A one-dimensional cluster A₄B₂ with contact forces

The real line holds four bosons A of mass 9 and two bosons B of mass 1. H = Σpᵢ²/2mᵢ + Σgᵢⱼδ(xᵢ − xⱼ) over 15 pairs (ħ = 1), where g(AA) = −2, g(AB) = −1 and g(BB) = −1. Is A₄B₂ stable, and where is the bottom E of its spectrum?

Decimal bounds, including those on the margin of stability, are rounded outwards (lower ones down, upper ones up). Percentages come from the printed bounds.

A pair of reduced mass μ has the cusp exp(−κ|x|), with κ = −μg: κ(AA) = 2 × 9/2 = 9, κ(AB) = 1 × 9/10 = 9/10 and κ(BB) = 1 × 1/2 = 1/2. So A₂ is bound at −½ × 9 × 2 = −9, AB is bound at −½ × 9/10 × 1 = −9/20 and B₂ is bound at −½ × 1/2 × 1 = −1/4.

Hall–Post: the internal kinetic energy is the sum of the pairs' relative ones with weights (mᵢ + mⱼ)/38, and each weight divides that pair's energy. That gives E ≥ −6 × 9/(9/19) − 8 × (9/20)/(5/19) − (1/4)/(1/19) = −13243/100 = −132.4300.

Barta: E is at least the least Hψ/ψ of any positive ψ. The product ψ of the 15 cusps cancels every δ, and decays in each gap at the rate a = Σκ of the pairs spanning it. With vᵢ = −∂ᵢ ln ψ/mᵢ, the nine orderings up to reflection have
ordering | a | v | Hψ/ψ = −Σ½mv² | probability, rounded to sum to 1
AAAABB | 144/5, 198/5, 162/5, 36/5, 41/10 | −16/5, −6/5, 4/5, 14/5, 31/10, 41/10 | −10393/100 | 0.3876
AAABAB | 144/5, 198/5, 162/5, 311/10, 41/10 | −16/5, −6/5, 4/5, 13/10, 3, 41/10 | −10519/100 | 0.0897
AAABBA | 144/5, 198/5, 162/5, 311/10, 144/5 | −16/5, −6/5, 4/5, 13/10, 23/10, 16/5 | −10501/100 | 0.0128
AABAAB | 144/5, 198/5, 401/10, 311/10, 41/10 | −16/5, −6/5, −1/2, 1, 3, 41/10 | −10609/100 | 0.0725
AABABA | 144/5, 198/5, 401/10, 311/10, 144/5 | −16/5, −6/5, −1/2, 1, 23/10, 16/5 | −10591/100 | 0.0103
AABBAA | 144/5, 198/5, 401/10, 198/5, 144/5 | −16/5, −6/5, −1/2, 1/2, 6/5, 16/5 | −10537/100 | 0.0040
ABAAAB | 144/5, 311/10, 401/10, 311/10, 41/10 | −16/5, −23/10, −1, 1, 3, 41/10 | −10663/100 | 0.0923
ABAABA | 144/5, 311/10, 401/10, 311/10, 144/5 | −16/5, −23/10, −1, 1, 23/10, 16/5 | −2129/20 | 0.0066
BAAAAB | 41/10, 311/10, 401/10, 311/10, 41/10 | −41/10, −3, −1, 1, 3, 41/10 | −10681/100 | 0.3242
The least value, in BAAAAB, proves E ≥ −10681/100 = −106.8100. The probabilities go as 1/Πa, halved for AABBAA, ABAABA and BAAAAB with no separate mirror image, and averaging with their unrounded values gives E ≤ −105.4392.

The v need not be a gradient. Squaring ∂ᵢ + mᵢvᵢ proves E ≥ −max Σ½mv² whenever the separation speeds of two neighbours, before and after their exchange, add up to at least −2g: 4 for AA, 2 for AB and 2 for BB. The optimum rounds to this, with v reversed and negated in mirror images.
ordering | v | Σ½mv²
AAAABB | −3.21, −1.21, 0.79, 2.79, 3.3, 4.3 | 105.4838
AAABAB | −3.2, −1.2, 0.8, 1.5, 2.99, 4.12 | 105.28265
AAABBA | −3.2, −1.2, 0.8, 1.34, 2.34, 3.21 | 105.44405
AABAAB | −3.2, −1.2, −0.31, 0.99, 2.99, 4.09 | 105.613
AABABA | −3.2, −1.2, −0.46, 1, 2.3, 3.2 | 105.8908
AABBAA | −3.2, −1.2, −0.5, 0.5, 1.2, 3.2 | 105.37
ABAAAB | −3.19, −2.12, −1.01, 0.99, 2.99, 4.07 | 105.55345
ABAABA | −3.18, −2.26, −1, 1, 2.26, 3.18 | 105.1192
BAAAAB | −3.93, −3, −1, 1, 3, 3.93 | 105.4449
In AAAABB, for instance, AA has 2 × 2 = 4, AB has 0.51 + 1.49 = 2 with AAABAB and BB has 2 × 1 = 2. Hence E ≥ −105.8908.

For an upper bound, let the rate in a gap depend freely on the two groups that it separates: a = 28.8 for A–A₃B₂, 4.1 for B–A₄B, 39.7 for A₂–A₂B₂, 31 for AB–A₃B, 7.4 for B₂–A₄, 32.5 for A₃–AB₂ and 40 for A₂B–A₂B.
ordering | probability, rounded to sum to 1 | v | Σ½mv² | contacts Σga
AAAABB | 0.3783 | −3.2, −109/90, 0.8, 251/90, 3.3, 4.1 | 104.4 | −57.6 − 79.4 − 65 − 7.4 − 4.1 = −213.5
AAABAB | 0.0903 | −3.2, −109/90, 0.8, 1.5, 269/90, 4.1 | 105.3 | −57.6 − 79.4 − 32.5 − 31 − 4.1 = −204.6
AAABBA | 0.0128 | −3.2, −109/90, 0.8, 1.5, 2.2, 3.2 | 105.2 | −57.6 − 79.4 − 32.5 − 31 − 28.8 = −229.3
AABAAB | 0.0734 | −3.2, −109/90, −0.3, 1, 269/90, 4.1 | 105.8 | −57.6 − 39.7 − 40 − 62 − 4.1 = −203.4
AABABA | 0.0104 | −3.2, −109/90, −0.3, 1, 2.2, 3.2 | 105.7 | −57.6 − 39.7 − 40 − 31 − 28.8 = −197.1
AABBAA | 0.0041 | −3.2, −109/90, −0.3, 0.3, 109/90, 3.2 | 105.5 | −57.6 − 39.7 − 40 − 39.7 − 57.6 = −234.6
ABAAAB | 0.0940 | −3.2, −2.2, −1, 1, 269/90, 4.1 | 106.1 | −28.8 − 31 − 80 − 62 − 4.1 = −205.9
ABAABA | 0.0067 | −3.2, −2.2, −1, 1, 2.2, 3.2 | 106.0 | −28.8 − 31 − 80 − 31 − 28.8 = −199.6
BAAAAB | 0.3300 | −4.1, −269/90, −1, 1, 269/90, 4.1 | 106.2 | −4.1 − 62 − 80 − 62 − 4.1 = −212.2
The unrounded entries give E ≤ −105.4505, and sums of 3, 8 and 24 such functions, which lack in–out correlation between identical particles, give −105.4535, −105.4547 and −105.4556 (0.66 s).

Against E ≤ −105.4556, relative gaps are 26% for Hall–Post, 1.3% for Barta and 0.013% for the unrounded v, whose bound is −105.4693 (20 ms). Uncertified, the optimum's multipliers (and the trial state) give probability 0.366 (0.376) to AAAABB, 0.343 (0.334) to BAAAAB and 0.094 (0.094) to ABAAAB, the trial state's three likeliest orderings, while ⟨δ⟩ is 15.15 (15.15) for AA, 3.37 (3.38) for AB and 2.14 (2.11) for BB.

The same bound on the fragments gives thresholds of at least −96.7505 for B + A₄B, −361/4 for B₂ + A₄, at least −45.1749 for A + A₃B₂, at least −40.2753 for AB + A₃B, at least −37.5439 for A₃ + AB₂, at least −22.5320 for A₂ + A₂B₂ and at least −21.4502 for A₂B + A₂B. So A₄B₂ is stable, by at least 8.7051, or about 8.3% of |E|.